Raising a lower bound one three-body moment at a time: one C–C π bond and two lone pairs of the anion FC1=C[CH-]N1, with one electron removed

The anion C₃H₃FN⁻ (SMILES FC1=C[CH-]N1, with its heavy atoms numbered from the left). Bond lengths in Å: C3–C4 1.36. We keep 6 electrons in 4 atom-centred combinations of RHF/6-31G* orbitals, and freeze the other 32. They are 1 = sp(C2), 2 = p(C3), 3 = p(C4), 4 = sp(N).

Let a_p and b_p remove an up and a down electron from orbital p, and E_pq = a_p†a_q + b_p†b_q. Then H = Σ h_pq E_pq + ½ Σ (pq|rs) (E_pq E_rs − δ_qr E_ps) is defined by these rounded integrals, with h_pq = h_qp and (pq|rs) = (qp|rs) = (rs|pq). Any others are set to zero. That can drop small repulsion integrals, apart from their mean field, which we add to h. With that and the rounding, this H is only a model of the active space. Energies are in millihartree.
h11 = −1778, h22 = −1529, h33 = −1574, h44 = −2044, h12 = −109, h13 = −7, h14 = 47, h23 = −135, h24 = 7, h34 = 113
(11|11) = 661, (11|22) = 292, (11|33) = 231, (11|44) = 265, (22|22) = 595, (22|33) = 327, (22|44) = 235, (33|33) = 587, (33|44) = 304, (44|44) = 744
(12|12) = 4, (13|13) = 2, (14|14) = 2, (23|23) = 6, (34|34) = 3
(11|12) = −2, (11|13) = 6, (11|14) = 2, (11|24) = −4, (11|34) = −4, (22|12) = −5, (22|13) = 9, (22|23) = −8, (22|24) = −6, (22|34) = 2, (33|12) = −2, (33|13) = 9, (33|23) = −7, (33|24) = −6, (33|34) = 7, (44|13) = 6, (44|23) = −5, (44|24) = −4, (44|34) = 5

Here we take one electron away, and keep the same orbitals and geometry.

E₀ is the lowest energy of this finite-basis H for N↑ = 3 up and N↓ = 2 down electrons. Write u_p = a_p†a_p and d_p = b_p†b_p for the occupations. ⟨H⟩ is linear in the moments, the expectation values of normal-ordered products, which make up the reduced density matrices (RDMs). As H is real, we can take the state to be real, so that a product and its adjoint have the same moment. Minimizing ⟨H⟩ over all values of the moments that meet a chosen set of necessary conditions is a semidefinite program, and gives a lower bound (the variational 2-RDM method, or bootstrap).

The N-representability conditions that we impose are:
- Sum rules: ⟨(N↑ − 3)X⟩ = ⟨(N↓ − 2)X⟩ = 0, where X is 1, a_p†a_q or b_p†b_q.
- Products of occupations have the moments of some probability distribution over determinants. Any other moment has the box bounds ±0.5.
- The square O†O has ⟨O†O⟩ ≥ 0 for every real combination O of the operators in a chosen basis, so that their moment matrix ⟨A†B⟩ is positive semidefinite. It has a block for each way of changing N↑ and N↓: a†a (with b†b and 1), a†b, b†a, aa, ba, bb, a†a†, a†b†, b†b†, a, b, a† and b†. Complete blocks give the P (pair), Q (hole pair) and G (particle–hole) conditions.

This H is small enough to diagonalize, so we do that first. To make a trial state, we take the main kets of the exact lowest state, and optimize and round their amplitudes. This trial state, which we don't normalize, gives an upper bound. In its kets, pq creates the singlet pair a_p†b_q† + a_q†b_p†, pp creates a_p†b_p†, and a lone p creates a_p†.
ψ = 20|11 44 3⟩ − 18|22 44 1⟩ + 16|11 44 2⟩ + 14|12 44 3⟩ − 14|23 44 1⟩ − 10|33 44 1⟩ + 8|12 33 4⟩ + 7|11 33 4⟩ − 7|11 34 2⟩ + 7|22 44 3⟩ + 6|22 34 1⟩ + 4|14 33 2⟩ + 2|22 33 4⟩ − 2|33 44 2⟩ + |11 33 2⟩
Its energy is U ≈ −6074.036, and its correlation energy, counted from the determinant of its most occupied natural orbitals, is 28. The orbitals hold 1.28, 0.96, 0.88 and 1.88 electrons. By the gap we mean U minus the lower bound, and by a gain or loss a rise or fall of the lower bound.

Let T be a product that moves one or two electrons, and let Π project on a pattern of occupations of some spin orbitals that T leaves alone, its spectators. The Cauchy–Schwarz inequality gives |⟨ΠT⟩| ≤ √(⟨ΠT†T⟩⟨ΠTT†⟩), which is the condition from a 2×2 moment matrix. For T = a1†a2, say, T†T = u2(1 − u1) and TT† = u1(1 − u2). So the right side has the probabilities of the determinants that ΠT acts on and leads to, and our distribution gives both. With one spectator for a T that moves two electrons, or two for a T that moves one, the left sides for all the patterns share a single new three-body moment z: the average of T times the spectators' occupations. Each confines z to an interval, and if the intervals don't meet, the minimizer is ruled out.

We start with these operators in the basis:
Complete blocks: aa, ba, bb
The bound is then −6280.3.

At each step we add one three-body moment with its inequalities. A candidate's conflict is the highest lower end of its intervals minus the lowest upper end, which is never positive in a true state. We work it out for every new moment whose patterns can all occur. Where it is positive, we shortlist the moments with the largest conflicts, the best by a cheap score that uses ψ, and a few at random. We try each candidate by solving again, and keep the best. Those that we show or work through are picked afterwards: the winner, and a random sample of the others. Choices are made before rounding, and ties or very near ties are broken arbitrarily. Gains, losses and computed bounds follow from the rounded gaps, so a very small gain or loss shows as zero. Moments, matrix entries, weights and other diagnostics are each rounded from unrounded values, so they can disagree in the last digits, or show as zero when small. Numbers are computed in floating point unless they are called proved. Proved bounds are rounded outwards, and the windows between them come from the printed numbers, as do percentages. By the minimizer we mean the optimal moments, taken near their analytic centre if they aren't unique.

Step 1. The gap is 206.3. We try 16 candidates, and show 10.
The off-diagonal moments that lower the minimizer's energy most, relative to ψ, are ⟨a3†a4⟩ = −0.43 (−0.11 in ψ; coefficient 226 in ⟨H⟩, counting every term with this moment), ⟨a1†a2⟩ = 0.39 (0.21 in ψ; coefficient −218 in ⟨H⟩) and ⟨b2†b3⟩ = 0.251 (0.217 in ψ; coefficient −270 in ⟨H⟩).
The minimizer's likeliest determinants have these probabilities (and in ψ): u1u3u4d2d4 0.40 (0.30), u2u3u4d1d4 0.29 (0.075), u1u2u4d3d4 0.18 (0.075), u1u2u4d1d3 0.077 (0.019), u1u2u4d2d3 0.026 (0.014), u1u3u4d2d3 0.015 (0.024), u1u3u4d1d2 0.012 (0.0000).
Take T = a1†a3 and z = ⟨d2d4T⟩. The minimizer has ⟨T⟩ = 0.01 (−0.16 in ψ; coefficient −14 in ⟨H⟩), ⟨d2T⟩ = −0.32 (−0.05 in ψ; coefficient 18 in ⟨H⟩) and ⟨d4T⟩ = 0.41 (−0.14 in ψ; coefficient 12 in ⟨H⟩).
For d2 = 1 and d4 = 1, |z| ≤ √(0 × 0) = 0.00.
For d2 = 1 and d4 = 0, |⟨d2T⟩ − z| ≤ √(0 × 0.026) = 0.00, so −0.32 ≤ z ≤ −0.32.
For d2 = 0 and d4 = 1, |⟨d4T⟩ − z| ≤ √(0.29 × 0.177) = 0.23, so 0.18 ≤ z ≤ 0.64.
For d2 = 0 and d4 = 0, |⟨T⟩ − ⟨d2T⟩ − ⟨d4T⟩ + z| ≤ √(0 × 0.077) = 0.00, so 0.08 ≤ z ≤ 0.08.
The conflict is 0.50, and adding z gains 6.6.
Other candidates:
T | spectators | conflict | gain
a1†a2 | d1, d4 | 0.47 | 33.7
a1†a2 | d2, d4 | 0.47 | 31.2
a2†a3 | d1, d2 | 0.38 | 47.4
a2†a3 | d2, d3 | 0.41 | 46.4
a2†a3 | d3, d4 | 0.50 | 42.0
a3†a4 | d1, d4 | 0.50 | 49.8
a3†a4 | d3, d4 | 0.50 | 52.3
a1†b3†b4a3 | d2 | 0.25 | 1.4
a3†b4†b2a4 | d3 | 0.24 | 1.1
We keep T = a3†a4 with spectators d3 and d4.

Step 2. The gap is 154.0. We try 15 candidates, and show 9.
(a) Take T = a1†a2 and z = ⟨d2d3T⟩. The minimizer has ⟨T⟩ = 0.40 (0.21 in ψ; coefficient −218 in ⟨H⟩), ⟨d2T⟩ = 0.03 (0.08 in ψ; coefficient −10 in ⟨H⟩) and ⟨d3T⟩ = 0.32 (0.02 in ψ; coefficient −4 in ⟨H⟩).
For d2 = 1 and d3 = 1, |z| ≤ √(0 × 0.020) = 0.00.
For d2 = 1 and d3 = 0, |⟨d2T⟩ − z| ≤ √(0 × 0.40) = 0.00, so 0.03 ≤ z ≤ 0.03.
For d2 = 0 and d3 = 1, |⟨d3T⟩ − z| ≤ √(0 × 0) = 0.00, so 0.32 ≤ z ≤ 0.32.
For d2 = 0 and d3 = 0, |⟨T⟩ − ⟨d2T⟩ − ⟨d3T⟩ + z| ≤ √(0.21 × 0) = 0.00, so −0.05 ≤ z ≤ −0.05.
The conflict is 0.37, and adding z gains 46.9.
(b) Take T = a2†a3 and z = ⟨d3d4T⟩. The minimizer has ⟨T⟩ = 0.44 (0.40 in ψ; coefficient −270 in ⟨H⟩), ⟨d3T⟩ = 0.06 (0.090 in ψ; coefficient −14 in ⟨H⟩) and ⟨d4T⟩ = 0.50 (0.37 in ψ; coefficient −10 in ⟨H⟩).
For d3 = 1 and d4 = 1, |z| ≤ √(0 × 0.22) = 0.00.
For d3 = 1 and d4 = 0, |⟨d3T⟩ − z| ≤ √(0.020 × 0.090) = 0.04, so 0.02 ≤ z ≤ 0.10.
For d3 = 0 and d4 = 1, |⟨d4T⟩ − z| ≤ √(0.39 × 0.016) = 0.08, so 0.42 ≤ z ≤ 0.58.
For d3 = 0 and d4 = 0, |⟨T⟩ − ⟨d3T⟩ − ⟨d4T⟩ + z| ≤ √(0.012 × 0) = 0.00, so 0.12 ≤ z ≤ 0.12.
The conflict is 0.42, and adding z gains 36.5.
Other candidates:
T | spectators | conflict | gain
a1†a2 | d1, d4 | 0.44 | 47.1
a1†a2 | d3, d4 | 0.36 | 24.0
a2†a3 | d1, d2 | 0.37 | 48.9
a2†a3 | d2, d4 | 0.42 | 38.4
a2†b2†b3a4 | d1 | 0.041 | 0.3
b3†b4 | u3, d1 | 0.20 | 5.5
a2†b4†b2a3 | d3 | 0.087 | 0.1
We keep T = a2†a3 with spectators d1 and d2.

Step 3. The gap is 105.1. We try 17 candidates, and show 7.
Off the diagonal, the energy is lowered most by ⟨a1†a2⟩ = 0.39 (0.21 in ψ; coefficient −218 in ⟨H⟩), ⟨a1†a4⟩ = −0.44 (−0.06 in ψ; coefficient 94 in ⟨H⟩), ⟨b2†b3⟩ = 0.30 (0.22 in ψ; coefficient −270 in ⟨H⟩) and ⟨u3b2†b4⟩ = 0.42 (0.03 in ψ; coefficient −12 in ⟨H⟩).
(a) Take T = a1†a2 and z = ⟨d1d3T⟩. The minimizer has ⟨T⟩ = 0.39 (0.21 in ψ; coefficient −218 in ⟨H⟩), ⟨d1T⟩ = 0.07 (0.12 in ψ; coefficient −4 in ⟨H⟩) and ⟨d3T⟩ = 0.30 (0.02 in ψ; coefficient −4 in ⟨H⟩).
For d1 = 1 and d3 = 1, |z| ≤ √(0 × 0) = 0.00.
For d1 = 1 and d3 = 0, |⟨d1T⟩ − z| ≤ √(0.10 × 0.067) = 0.08, so −0.01 ≤ z ≤ 0.15.
For d1 = 0 and d3 = 1, |⟨d3T⟩ − z| ≤ √(0 × 0.021) = 0.00, so 0.30 ≤ z ≤ 0.30.
For d1 = 0 and d3 = 0, |⟨T⟩ − ⟨d1T⟩ − ⟨d3T⟩ + z| ≤ √(0 × 0.39) = 0.00, so −0.02 ≤ z ≤ −0.02.
The conflict is 0.32, and adding z gains 41.2.
(b) Take T = b1†b4 and z = ⟨u3d3T⟩. The minimizer has ⟨T⟩ = 0.04 (0.068 in ψ; coefficient 94 in ⟨H⟩), ⟨u3T⟩ = 0.29 (0.03 in ψ; coefficient 0 in ⟨H⟩) and ⟨d3T⟩ = 0.09 (0.068 in ψ; coefficient 0 in ⟨H⟩).
For u3 = 1 and d3 = 1, |z| ≤ √(0.036 × 0.00063) = 0.00.
For u3 = 1 and d3 = 0, |⟨u3T⟩ − z| ≤ √(0.40 × 0.0071) = 0.05, so 0.24 ≤ z ≤ 0.34.
For u3 = 0 and d3 = 1, |⟨d3T⟩ − z| ≤ √(0.18 × 0.064) = 0.11, so −0.02 ≤ z ≤ 0.20.
For u3 = 0 and d3 = 0, |⟨T⟩ − ⟨u3T⟩ − ⟨d3T⟩ + z| ≤ √(0.066 × 0.00020) = 0.00, so 0.34 ≤ z ≤ 0.34.
The conflict is 0.34, and adding z gains 1.9.
Other candidates:
T | spectators | conflict | gain
a1†a2 | d2, d4 | 0.25 | 39.3
a1†a2 | d3, d4 | 0.30 | 24.9
b2†b4 | u3, d1 | 0.39 | 3.7
b2†b4 | u4, d1 | 0.25 | 1.3
b3†b4 | u2, d1 | 0.14 | 3.2
We keep T = a1†a2 with spectators d1 and d3.

Step 4. The gap is 63.9. We try 18 candidates, and show 11.
The minimizer's likeliest determinants have these probabilities (and in ψ): u1u3u4d2d4 0.35 (0.30), u1u2u4d3d4 0.14 (0.075), u1u3u4d1d4 0.12 (0.15), u2u3u4d1d4 0.11 (0.075), u1u2u4d1d3 0.094 (0.019), u1u2u4d2d4 0.066 (0.12), u1u2u4d2d3 0.049 (0.014).
(a) Take T = a1†a2 and z = ⟨d2d4T⟩. The minimizer has ⟨T⟩ = 0.18 (0.205 in ψ; coefficient −218 in ⟨H⟩), ⟨d2T⟩ = −0.05 (0.08 in ψ; coefficient −10 in ⟨H⟩) and ⟨d4T⟩ = 0.29 (0.19 in ψ; coefficient 0 in ⟨H⟩).
For d2 = 1 and d4 = 1, |z| ≤ √(0.011 × 0.35) = 0.06.
For d2 = 1 and d4 = 0, |⟨d2T⟩ − z| ≤ √(0 × 0.0043) = 0.00, so −0.05 ≤ z ≤ −0.05.
For d2 = 0 and d4 = 1, |⟨d4T⟩ − z| ≤ √(0.112 × 0.14) = 0.13, so 0.16 ≤ z ≤ 0.42.
For d2 = 0 and d4 = 0, |⟨T⟩ − ⟨d2T⟩ − ⟨d4T⟩ + z| ≤ √(0 × 0) = 0.00, so 0.06 ≤ z ≤ 0.06.
The conflict is 0.21, and adding z gains 1.0.
(b) Take T = b1†b4 and z = ⟨u4d2T⟩. The minimizer has ⟨T⟩ = 0.06 (0.068 in ψ; coefficient 94 in ⟨H⟩), ⟨u4T⟩ = −0.15 (0.07 in ψ; coefficient 0 in ⟨H⟩) and ⟨d2T⟩ = −0.01 (0.000 in ψ; coefficient 0 in ⟨H⟩).
For u4 = 1 and d2 = 1, |z| ≤ √(0.43 × 0.0045) = 0.04.
For u4 = 1 and d2 = 0, |⟨u4T⟩ − z| ≤ √(0.16 × 0.094) = 0.12, so −0.27 ≤ z ≤ −0.03.
For u4 = 0 and d2 = 1, |⟨d2T⟩ − z| ≤ √(0 × 0) = 0.00, so −0.01 ≤ z ≤ −0.01.
For u4 = 0 and d2 = 0, |⟨T⟩ − ⟨u4T⟩ − ⟨d2T⟩ + z| ≤ √(0.0074 × 0.0012) = 0.00, so −0.22 ≤ z ≤ −0.22.
The conflict is 0.21, and adding z gains 0.5.
Other candidates:
T | spectators | conflict | gain
a1†a4 | d1, d2 | 0.29 | 28.2
a1†a4 | d1, d3 | 0.34 | 28.3
a1†a4 | d2, d3 | 0.34 | 29.1
a1†a4 | d3, d4 | 0.33 | 28.7
b2†b4 | u3, d3 | 0.33 | 2.7
a2†b2†b1a3 | d4 | 0.056 | 1.2
a1†b4†b3a2 | d1 | 0.38 | 1.1
a1†b4†b3a2 | d2 | 0.38 | 1.1
a2†b4†b2a3 | d3 | 0.12 | 0.5
We keep T = a1†a4 with spectators d2 and d3.

Step 5. The gap is 34.8. We try 19 candidates, and show 6.
Off the diagonal, the energy is lowered most by ⟨b3†b4⟩ = −0.29 (−0.25 in ψ; coefficient 226 in ⟨H⟩), ⟨u3b2†b4⟩ = 0.39 (0.03 in ψ; coefficient −12 in ⟨H⟩), ⟨u2b1†b3⟩ = −0.05 (0.11 in ψ; coefficient 18 in ⟨H⟩) and ⟨d2a1†a3⟩ = −0.20 (−0.05 in ψ; coefficient 18 in ⟨H⟩).
(a) Take T = a1†a2 and z = ⟨d2d4T⟩. The minimizer has ⟨T⟩ = 0.21 (0.2054 in ψ; coefficient −218 in ⟨H⟩), ⟨d2T⟩ = −0.06 (0.08 in ψ; coefficient −10 in ⟨H⟩) and ⟨d4T⟩ = 0.33 (0.19 in ψ; coefficient 0 in ⟨H⟩).
For d2 = 1 and d4 = 1, |z| ≤ √(0.012 × 0.34) = 0.06.
For d2 = 1 and d4 = 0, |⟨d2T⟩ − z| ≤ √(0 × 0.0056) = 0.00, so −0.06 ≤ z ≤ −0.06.
For d2 = 0 and d4 = 1, |⟨d4T⟩ − z| ≤ √(0.15 × 0.141) = 0.15, so 0.18 ≤ z ≤ 0.48.
For d2 = 0 and d4 = 0, |⟨T⟩ − ⟨d2T⟩ − ⟨d4T⟩ + z| ≤ √(0 × 0) = 0.00, so 0.06 ≤ z ≤ 0.06.
The conflict is 0.24, and adding z gains 1.5.
(b) Take T = b3†b4 and z = ⟨u3d1T⟩. The minimizer has ⟨T⟩ = −0.29 (−0.25 in ψ; coefficient 226 in ⟨H⟩), ⟨u3T⟩ = −0.04 (−0.17 in ψ; coefficient 14 in ⟨H⟩) and ⟨d1T⟩ = −0.17 (−0.12 in ψ; coefficient −8 in ⟨H⟩).
For u3 = 1 and d1 = 1, |z| ≤ √(0.30 × 0.0012) = 0.02.
For u3 = 1 and d1 = 0, |⟨u3T⟩ − z| ≤ √(0.36 × 0) = 0.00, so −0.04 ≤ z ≤ −0.04.
For u3 = 0 and d1 = 1, |⟨d1T⟩ − z| ≤ √(0 × 0.10) = 0.00, so −0.17 ≤ z ≤ −0.17.
For u3 = 0 and d1 = 0, |⟨T⟩ − ⟨u3T⟩ − ⟨d1T⟩ + z| ≤ √(0.065 × 0.039) = 0.05, so 0.03 ≤ z ≤ 0.13.
The conflict is 0.20, and adding z gains 6.3.
Other candidates:
T | spectators | conflict | gain
a2†a3 | d1, d3 | 0.16 | 5.4
b1†b4 | u3, d2 | 0.28 | 1.8
b1†b4 | u3, d3 | 0.28 | 1.8
b1†b4 | u4, d3 | 0.30 | 1.0
We keep T = b3†b4 with spectators u3 and d1.

Step 6. The gap is 28.48. We try 21 candidates, and show 8.
Take T = b3†b4 and z = ⟨u1d1T⟩. The minimizer has ⟨T⟩ = −0.23 (−0.251 in ψ; coefficient 226 in ⟨H⟩), ⟨u1T⟩ = 0.00 (−0.22 in ψ; coefficient −8 in ⟨H⟩) and ⟨d1T⟩ = −0.11 (−0.120 in ψ; coefficient −8 in ⟨H⟩).
For u1 = 1 and d1 = 1, |z| ≤ √(0.17 × 0.065) = 0.11.
For u1 = 1 and d1 = 0, |⟨u1T⟩ − z| ≤ √(0.43 × 0.038) = 0.13, so −0.13 ≤ z ≤ 0.13.
For u1 = 0 and d1 = 1, |⟨d1T⟩ − z| ≤ √(0.11 × 0.0037) = 0.02, so −0.13 ≤ z ≤ −0.09.
For u1 = 0 and d1 = 0, |⟨T⟩ − ⟨u1T⟩ − ⟨d1T⟩ + z| ≤ √(0.012 × 0.00034) = 0.00, so 0.12 ≤ z ≤ 0.12.
The conflict is 0.21, and adding z gains 1.73.
Other candidates:
T | spectators | conflict | gain
a1†a2 | d1, d4 | 0.14 | 1.57
a1†a2 | d2, d3 | 0.14 | 1.44
b1†b4 | u4, d2 | 0.16 | 0.33
a2†b1†b2a3 | d3 | 0.019 | 0.05
a2†b1†b4a3 | d2 | 0.27 | 0.85
b3†b4 | u4, d1 | 0.065 | 0.18
a1†b4†b2a4 | d3 | 0.46 | 0.75
We keep T = b3†b4 with spectators u1 and d1.

Step 7. The gap is 26.75. We try 19 candidates, and show 9.
Off the diagonal, the energy is lowered most by ⟨b1†b4⟩ = 0.01 (0.07 in ψ; coefficient 94 in ⟨H⟩), ⟨b2†b3⟩ = 0.236 (0.217 in ψ; coefficient −270 in ⟨H⟩), ⟨d2a1†a3⟩ = −0.22 (−0.05 in ψ; coefficient 18 in ⟨H⟩) and ⟨u3b2†b4⟩ = 0.24 (0.03 in ψ; coefficient −12 in ⟨H⟩).
The minimizer's likeliest determinants have these probabilities (and in ψ): u1u3u4d2d4 0.34 (0.30), u2u3u4d1d4 0.12 (0.075), u1u3u4d1d4 0.10 (0.15), u1u2u4d3d4 0.10 (0.075), u1u2u4d2d4 0.089 (0.12), u1u2u4d1d3 0.052 (0.019), u1u2u4d1d4 0.047 (0.10).
(a) Take T = a1†a2 and z = ⟨d1d4T⟩. The minimizer has ⟨T⟩ = 0.192 (0.205 in ψ; coefficient −218 in ⟨H⟩), ⟨d1T⟩ = 0.122 (0.117 in ψ; coefficient −4 in ⟨H⟩) and ⟨d4T⟩ = 0.300 (0.19 in ψ; coefficient 0 in ⟨H⟩).
For d1 = 1 and d4 = 1, |z| ≤ √(0.116 × 0.1021) = 0.109.
For d1 = 1 and d4 = 0, |⟨d1T⟩ − z| ≤ √(0.0049 × 0.023) = 0.011, so 0.111 ≤ z ≤ 0.133.
For d1 = 0 and d4 = 1, |⟨d4T⟩ − z| ≤ √(0.0123 × 0.362) = 0.067, so 0.233 ≤ z ≤ 0.367.
For d1 = 0 and d4 = 0, |⟨T⟩ − ⟨d1T⟩ − ⟨d4T⟩ + z| ≤ √(0.00089 × 0.017) = 0.004, so 0.226 ≤ z ≤ 0.234.
The conflict is 0.124, and adding z gains 1.33.
(b) Take T = a3†b2†b4a4 and z = ⟨d1T⟩. The minimizer has ⟨T⟩ = −0.39 (0.00 in ψ; coefficient 0 in ⟨H⟩).
For d1 = 1, |z| ≤ √(0.047 × 0) = 0.00.
For d1 = 0, |⟨T⟩ − z| ≤ √(0.10 × 0.00010) = 0.00, so −0.39 ≤ z ≤ −0.39.
The conflict is 0.39, and adding z gains 0.35.
Other candidates:
T | spectators | conflict | gain
a1†a2 | d2, d3 | 0.12 | 1.19
a2†a3 | d2, d4 | 0.027 | 0.35
b1†b4 | u1, d3 | 0.21 | 0.94
a1†b3†b4a2 | d1 | 0.083 | 0.15
a1†b4†b1a3 | d3 | 0.16 | 0.17
a1†b4†b1a4 | d2 | 0.40 | 0.97
a1†b4†b1a4 | d3 | 0.40 | 0.97
We keep T = a1†a2 with spectators d1 and d4.

Step 8. The gap is 25.42. We try 19 candidates, and show 10.
(a) Take T = b2†b3 and z = ⟨u3d1T⟩. The minimizer has ⟨T⟩ = 0.230 (0.217 in ψ; coefficient −270 in ⟨H⟩), ⟨u3T⟩ = 0.027 (0.12 in ψ; coefficient −14 in ⟨H⟩) and ⟨d1T⟩ = 0.005 (0.000 in ψ; coefficient 0 in ⟨H⟩).
For u3 = 1 and d1 = 1, |z| ≤ √(0.022 × 0.0045) = 0.010.
For u3 = 1 and d1 = 0, |⟨u3T⟩ − z| ≤ √(0.0288 × 0.344) = 0.100, so −0.073 ≤ z ≤ 0.127.
For u3 = 0 and d1 = 1, |⟨d1T⟩ − z| ≤ √(0.056 × 0.00013) = 0.003, so 0.002 ≤ z ≤ 0.008.
For u3 = 0 and d1 = 0, |⟨T⟩ − ⟨u3T⟩ − ⟨d1T⟩ + z| ≤ √(0.097 × 0.0947) = 0.096, so −0.294 ≤ z ≤ −0.102.
The conflict is 0.104, and adding z gains 3.28.
(b) Take T = a1†b4†b2a4 and z = ⟨d3T⟩. The minimizer has ⟨T⟩ = −0.50 (0.00 in ψ; coefficient 0 in ⟨H⟩).
For d3 = 1, |z| ≤ √(0.00082 × 0.0081) = 0.00.
For d3 = 0, |⟨T⟩ − z| ≤ √(0.0017 × 0.035) = 0.01, so −0.51 ≤ z ≤ −0.49.
The conflict is 0.49, and adding z gains 0.72.
Other candidates:
T | spectators | conflict | gain
a1†a4 | d1, d2 | 0.15 | 1.19
a1†a4 | d1, d3 | 0.15 | 1.13
a1†a4 | d1, d4 | 0.28 | 1.01
a1†a4 | d3, d4 | 0.15 | 1.18
b1†b4 | u3, d3 | 0.17 | 0.62
b2†b3 | u3, d4 | 0.10 | 3.28
a3†b2†b4a4 | d1 | 0.36 | 0.46
a3†b2†b4a4 | d3 | 0.36 | 0.46
We keep T = b2†b3 with spectators u3 and d1.

Step 9. The gap is 22.14. We try 21 candidates, and show 8.
Off the diagonal, the energy is lowered most by ⟨b1†b4⟩ = 0.02 (0.07 in ψ; coefficient 94 in ⟨H⟩), ⟨u2b1†b3⟩ = −0.08 (0.11 in ψ; coefficient 18 in ⟨H⟩), ⟨a3†a4⟩ = −0.121 (−0.108 in ψ; coefficient 226 in ⟨H⟩) and ⟨b3†b4⟩ = −0.264 (−0.251 in ψ; coefficient 226 in ⟨H⟩).
(a) Take T = b2†b3 and z = ⟨u2d1T⟩. The minimizer has ⟨T⟩ = 0.210 (0.217 in ψ; coefficient −270 in ⟨H⟩), ⟨u2T⟩ = −0.003 (0.11 in ψ; coefficient −16 in ⟨H⟩) and ⟨d1T⟩ = 0.010 (0.000 in ψ; coefficient 0 in ⟨H⟩).
For u2 = 1 and d1 = 1, |z| ≤ √(0.058 × 0.0013) = 0.009.
For u2 = 1 and d1 = 0, |⟨u2T⟩ − z| ≤ √(0.0959 × 0.118) = 0.106, so −0.109 ≤ z ≤ 0.103.
For u2 = 0 and d1 = 1, |⟨d1T⟩ − z| ≤ √(0.019 × 0.0050) = 0.010, so 0.000 ≤ z ≤ 0.020.
For u2 = 0 and d1 = 0, |⟨T⟩ − ⟨u2T⟩ − ⟨d1T⟩ + z| ≤ √(0.0242 × 0.310) = 0.087, so −0.290 ≤ z ≤ −0.116.
The conflict is 0.116, and adding z gains 2.10.
(b) Take T = a1†b2†b4a4 and z = ⟨d1T⟩. The minimizer has ⟨T⟩ = −0.39 (0.00 in ψ; coefficient 0 in ⟨H⟩).
For d1 = 1, |z| ≤ √(0.12 × 0.000012) = 0.00.
For d1 = 0, |⟨T⟩ − z| ≤ √(0.00068 × 0.000070) = 0.00, so −0.39 ≤ z ≤ −0.39.
The conflict is 0.39, and adding z gains 0.26.
Other candidates:
T | spectators | conflict | gain
b1†b4 | u2, d3 | 0.18 | 0.44
a1†b1†b4a4 | d2 | 0.29 | 0.34
a1†b2†b4a4 | d3 | 0.39 | 0.26
a1†b4†b1a3 | d3 | 0.35 | 0.38
a1†b4†b2a3 | d1 | 0.39 | 0.35
a1†b4†b2a3 | d3 | 0.39 | 0.35
We keep T = b2†b3 with spectators u2 and d1.

Step 10. The gap is 20.04. We try 19 candidates, and show 8.
The minimizer's likeliest determinants have these probabilities (and in ψ): u1u3u4d2d4 0.30 (0.30), u2u3u4d1d4 0.12 (0.075), u1u3u4d1d4 0.12 (0.15), u1u2u4d2d4 0.11 (0.12), u1u2u4d3d4 0.086 (0.075), u1u2u4d1d4 0.053 (0.10), u1u2u4d1d3 0.043 (0.019).
(a) Take T = a1†a4 and z = ⟨d3d4T⟩. The minimizer has ⟨T⟩ = −0.085 (−0.058 in ψ; coefficient 94 in ⟨H⟩), ⟨d3T⟩ = −0.008 (−0.0046 in ψ; coefficient 0 in ⟨H⟩) and ⟨d4T⟩ = −0.207 (−0.06 in ψ; coefficient 0 in ⟨H⟩).
For d3 = 1 and d4 = 1, |z| ≤ √(0 × 0.0065) = 0.000.
For d3 = 1 and d4 = 0, |⟨d3T⟩ − z| ≤ √(0.0085 × 0.00092) = 0.003, so −0.011 ≤ z ≤ −0.005.
For d3 = 0 and d4 = 1, |⟨d4T⟩ − z| ≤ √(0.135 × 0.0447) = 0.078, so −0.285 ≤ z ≤ −0.129.
For d3 = 0 and d4 = 0, |⟨T⟩ − ⟨d3T⟩ − ⟨d4T⟩ + z| ≤ √(0 × 0.000012) = 0.000, so −0.130 ≤ z ≤ −0.130.
The conflict is 0.130, and adding z gains 0.95.
(b) Take T = b1†b4 and z = ⟨u1d2T⟩. The minimizer has ⟨T⟩ = 0.008 (0.07 in ψ; coefficient 94 in ⟨H⟩), ⟨u1T⟩ = −0.110 (0.07 in ψ; coefficient 4 in ⟨H⟩) and ⟨d2T⟩ = −0.029 (0.000 in ψ; coefficient 0 in ⟨H⟩).
For u1 = 1 and d2 = 1, |z| ≤ √(0.420 × 0.0087) = 0.060.
For u1 = 1 and d2 = 0, |⟨u1T⟩ − z| ≤ √(0.125 × 0.0583) = 0.085, so −0.195 ≤ z ≤ −0.025.
For u1 = 0 and d2 = 1, |⟨d2T⟩ − z| ≤ √(0.012 × 0) = 0.000, so −0.029 ≤ z ≤ −0.029.
For u1 = 0 and d2 = 0, |⟨T⟩ − ⟨u1T⟩ − ⟨d2T⟩ + z| ≤ √(0 × 0.0073) = 0.000, so −0.147 ≤ z ≤ −0.147.
The conflict is 0.118, and adding z gains 0.18.
Other candidates:
T | spectators | conflict | gain
a1†a4 | d1, d4 | 0.25 | 0.76
a2†a4 | d2, d4 | 0.081 | 0.50
a3†a4 | d1, d3 | 0.060 | 1.49
a1†b1†b4a4 | d3 | 0.32 | 0.75
a1†b4†b1a4 | d2 | 0.47 | 1.02
a1†b4†b2a4 | d1 | 0.50 | 0.93
We keep T = a3†a4 with spectators d1 and d3.

Step 11. The gap is 18.55. We try 17 candidates, and show 9.
Off the diagonal, the energy is lowered most by ⟨b1†b4⟩ = 0.02 (0.07 in ψ; coefficient 94 in ⟨H⟩), ⟨a1†b4†b1a4⟩ = −0.49 (−0.01 in ψ; coefficient 4 in ⟨H⟩), ⟨a1†a4⟩ = −0.076 (−0.058 in ψ; coefficient 94 in ⟨H⟩) and ⟨a1†b1†b4a4⟩ = −0.35 (0.00 in ψ; coefficient 4 in ⟨H⟩).
Take T = b1†b4†b3b2 and z = ⟨u1T⟩. The minimizer has ⟨T⟩ = −0.1095 (−0.1080 in ψ; coefficient 0 in ⟨H⟩).
For u1 = 1, |z| ≤ √(0.03603 × 0.2140) = 0.0878.
For u1 = 0, |⟨T⟩ − z| ≤ √(0.001089 × 0.128) = 0.0118, so −0.1213 ≤ z ≤ −0.0977.
The conflict is 0.0099, and adding z gains 0.53.
Other candidates:
T | spectators | conflict | gain
a1†a4 | d1, d2 | 0.13 | 0.97
a1†a4 | d1, d4 | 0.26 | 0.91
b1†b4 | u1, d2 | 0.11 | 0.17
a1†b1†b3a4 | d2 | 0.11 | 0.44
a1†b1†b4a4 | d2 | 0.35 | 0.88
a1†b1†b4a4 | d3 | 0.35 | 0.88
a1†b4†b1a4 | d2 | 0.48 | 1.23
a1†b4†b2a4 | d1 | 0.50 | 1.03
We keep T = a1†b4†b1a4 with spectator d2.

Step 12. The gap is 17.32. We try 15 candidates, and show 9.
(a) Take T = a1†a3 and z = ⟨d1d2T⟩. The minimizer has ⟨T⟩ = −0.242 (−0.16 in ψ; coefficient −14 in ⟨H⟩), ⟨d1T⟩ = −0.106 (−0.096 in ψ; coefficient 12 in ⟨H⟩) and ⟨d2T⟩ = −0.087 (−0.052 in ψ; coefficient 18 in ⟨H⟩).
For d1 = 1 and d2 = 1, |z| ≤ √(0.000031 × 0.00091) = 0.000.
For d1 = 1 and d2 = 0, |⟨d1T⟩ − z| ≤ √(0.133 × 0.1061) = 0.119, so −0.225 ≤ z ≤ 0.013.
For d1 = 0 and d2 = 1, |⟨d2T⟩ − z| ≤ √(0.0125 × 0.120) = 0.039, so −0.126 ≤ z ≤ −0.048.
For d1 = 0 and d2 = 0, |⟨T⟩ − ⟨d1T⟩ − ⟨d2T⟩ + z| ≤ √(0 × 0.083) = 0.000, so 0.049 ≤ z ≤ 0.049.
The conflict is 0.097, and adding z gains 0.79.
(b) Take T = a1†b2†b4a4 and z = ⟨d1T⟩. The minimizer has ⟨T⟩ = −0.50 (0.00 in ψ; coefficient 0 in ⟨H⟩).
For d1 = 1, |z| ≤ √(0.13 × 0) = 0.00.
For d1 = 0, |⟨T⟩ − z| ≤ √(0 × 0.00018) = 0.00, so −0.50 ≤ z ≤ −0.50.
The conflict is 0.50, and adding z gains 1.46.
Other candidates:
T | spectators | conflict | gain
a1†a4 | d1, d3 | 0.092 | 0.47
a1†a4 | d1, d4 | 0.18 | 0.46
a1†a4 | d3, d4 | 0.095 | 0.52
a1†b1†b4a4 | d2 | 0.42 | 1.57
b3†b4 | u2, d1 | 0.050 | 0.16
a1†b4†b2a3 | d1 | 0.31 | 0.20
a1†b4†b2a3 | d3 | 0.31 | 0.20
We keep T = a1†b1†b4a4 with spectator d2.

With 12 three-body moments, the bound is −6089.79 and the gap is 15.75. We stop here to keep the program small. This is what each of the earlier moments is now worth:
T | spectators | gain when added | loss if removed now
a3†a4 | d3, d4 | 52.3 | 0.27
a2†a3 | d1, d2 | 48.9 | 38.4
a1†a2 | d1, d3 | 41.2 | 0.49
a1†a4 | d2, d3 | 29.1 | 29.7
b3†b4 | u3, d1 | 6.3 | 4.89
b3†b4 | u1, d1 | 1.73 | 1.35
a1†a2 | d1, d4 | 1.33 | 0.71
b2†b3 | u3, d1 | 3.28 | 2.38
b2†b3 | u2, d1 | 2.10 | 3.49
a3†a4 | d1, d3 | 1.49 | 1.97
a1†b4†b1a4 | d2 | 1.23 | 1.92
Adding all the 228 other such moments whose patterns can all occur would leave a gap of 6.43.
For comparison, complete P, Q and G conditions with our distribution over determinants but none of these inequalities would leave a gap of 1.316. Adding the T1 and T2 conditions as well, ⟨O†O + OO†⟩ ≥ 0 for every cubic O, would leave 1.316.

The sum-of-squares certificate for the conditions that we chose, rounded to rational numbers and verified in exact arithmetic, proves E₀ ≥ −6089.80.

With the trial state, we have proved −6089.80 ≤ E₀ ≤ −6074.03, a window of 15.77, or 56% of ψ's correlation energy. Our earlier diagonalization gave E₀ ≈ −6075.35, so the lower bound is off by 14.45 and the upper by 1.32.